Delsarte–Yudin and Cohn–Woo three-point bounds for 26 axes on ℝP⁴ with the logarithmic repulsion −ln r

N = 26 undirected axes in ℝ⁵ act as classical particles. Two at an angle θ have the distance r = sin θ. The energy E sums −ln r over all 325 pairs, and E₀ is its minimum.

Bounds are rounded outwards (lower ones down, upper ones up). The percentages that pairs and triples leave or close come from the printed bounds, and shares of the slack are rounded so that they add up.

With t = cos²θ, a pair has f(t) = −½ ln(1 − t). The zonal polynomials of ℝP⁴ are P₁ = (5t − 1)/4, P₂ = (21t² − 14t + 1)/8, P₃ = (429t³ − 495t² + 135t − 5)/64, P₄ = (2431t⁴ − 4004t³ + 2002t² − 308t + 7)/128, … By the addition theorem, each structure factor S_k = 1 + (1/13) Σ_pairs P_k(t) is a sum of squares. For h = Σ c_k P_k,
E = 338 c₀ − 13 h(1) + Σ_pairs (f − h) + 13 Σ_(k≥1) c_k S_k,
so E₀ ≥ 338 c₀ − 13 h(1) if h ≤ f and c₁, c₂, … ≥ 0.

Where should h touch f? The uniform moments are ⟨t^j⟩ = 1/5, 3/35, 1/21, … If S₁ to S_m vanished, a particle's 25 partners would have Σ t^j = 26⟨t^j⟩ − 1 = 21/5, 43/35, 5/21, … up to j = m. Rule m, the Gauss or Radau quadrature for these sums, puts w partners at each root t of a polynomial. As f's derivatives are nonnegative, its Hermite interpolant there is an h ≤ f. Each has c_k ≥ 0, and proves E₀ ≥ 13 Σ w f. The last column is the rule's own 1 + Σ w P_(m+1)(t), which no real configuration can make negative. All entries are calculated from the unrounded t and w.
m | polynomial | t (w) | f(t) | lower bound | S_(m+1)
1 | 125t − 21 | 0.168 (25) | 0.09196 | 29.88 | −1.4
2 | t(147t − 43) | 0 (10.64), 0.293 (14.36) | 0, 0.1730 | 32.295 | 0.81
At m = 3, 231t² − 14t − 9 has a root outside (0, 1). Rule 2 has S₄ = 2.2, S₅ = −0.17, S₆ = 1.4, S₇ = 1.1, S₈ = 0.89. Imposing S_k ≥ 0 up to k = 14 gives 32.314.

For an explicit h of degree 2, round the nodes to 0, 0.3, 0.3 (doubled where h is tangent). Calculated unrounded and shown to 5 decimals, f's divided differences are
order 0: 0, 0.17834, 0.17834
order 1: 0.59446, 0.71429
order 2: 0.39942
h = 0.59446t + 0.39942t(t − 0.3)
= 0.47463t + 0.39942t²
= 0.12916 + 0.59273 P₁ + 0.15216 P₂.
Here f − h = t(t − 0.3)² f⁽³⁾(ξ)/6 ≥ 0, h(1) = 0.8741 and E₀ ≥ 32.29.

Could real particles follow rule 2? Call its shells A, B. The polynomials ℓ_a = Σ ℓ_ak P_k that are 1 on shell a and 0 on the others are 0.3163 − 2.7349 P₁, 0.6837 + 2.7349 P₁. Sums of their products would be uniform averages, so a pair in shell c, at t, would carry 26 Σ ℓ_ak ℓ_bk P_k(t)/n_k − ℓ_a(1)δ_bc − ℓ_b(1)δ_ac triangles with the other sides a and b, where n_k = 1, 14 counts harmonics. The table uses the unrounded t and ℓ.
ab on c | Gram determinant (best signs) | count
AA on A | 1 | 3.965
AB on A | 0.707 | 5.676
BB on A | 0.415 | 8.682
AA on B | 0.707 | 4.207
AB on B | 0.415 | 6.435
BB on B | 0.439 | 6.924
The counts aren't all integers.

For three distinct particles x, y, z let u = x·y, v = x·z, p = y·z − uv and q = (1 − u²)(1 − v²). The zonal polynomials of the azimuths about x become Q₀ = 1, Q₁ = p, Q₂ = (4p² − q)/3, Q₃ = 2p³ − pq, Q₄ = (16p⁴ − 12p²q + q²)/5, Q₅ = (16p⁵ − 16p³q + 3pq²)/3, … Averaged over triples, for i, j of the parity of k, M_k[i, j] = 24⟨u^i v^j Q_k⟩ + ⟨u^(i+j) (1 − u²)^k⟩ is positive semidefinite, by the same addition theorem, and the Gram determinant requires q ≥ p². A semidefinite program adds this up to total degree D, and interval arithmetic verifies its bound.
D | moments | nearest shells t (w) with w > 0.06, uncertified | lower bound | seconds
8 | 14 | 0.01 (11.1), 0.3 (13.9) | no gain | 0.4
12 | 33 | 0 (9.7), 0.08 (1.7), 0.3 (13.5), 0.44 (0.1) | 32.326 | 0.4
16 | 63 | 0.0003 (7.6), 0.04 (3.9), 0.19 (1.4), 0.31 (12.1) | 32.3602 | 1.2
20 | 107 | 0.0002 (8.6), 0.05 (2), 0.13 (2.1), 0.31 (12.1), 0.42 (0.2) | 32.3660 | 5.9
24 | 168 | 0.003 (9.7), 0.13 (3.3), 0.31 (12.1) | 32.3667 | 47

The best of 1000 numerical descents has, numerically, 8 kinds of site, with t from 0 to 0.438. Its verified energy gives 32.3667 ≤ E₀ ≤ 32.4494. Random positions average 45.56, so the correlation energy (the amount that the upper bound saves) is 13.11. Pairs alone leave 1.0% of the correlation energy. Triples close 0% of that at D = 8, 8.9% at D = 12, 34.1% at D = 16, 38.4% at D = 20 and 38.9% at D = 24, leaving 0.63%.

At D = 16 the gain over pairs (uncertified) falls to 87% without q ≥ p², 32% without M₁, 8% without M₂, 23% without M₃, 73% without M₄ and 57% without M₅. It stays above 95% without M₀. These tests don't cover the other constraints. At D = 24, S₁ to S₆ are 0, 0.0031, 0.92, 2.0, 0.18, 1.2 in the relaxed optimum (where 0 means under 10⁻⁴) and 6.0×10⁻⁵, 0.010, 1.0, 1.7, 0.44, 1.1 in the trial. On the trial, the certificate's slack comes from M₅ (34%), penalized triangles (24%), M₂ (16%), M₄ (12%), M₃ (9%) and smaller terms (5%). No pair's slack can exceed the gap, so interval bounds on it show that a ground state has every r ≥ 0.17.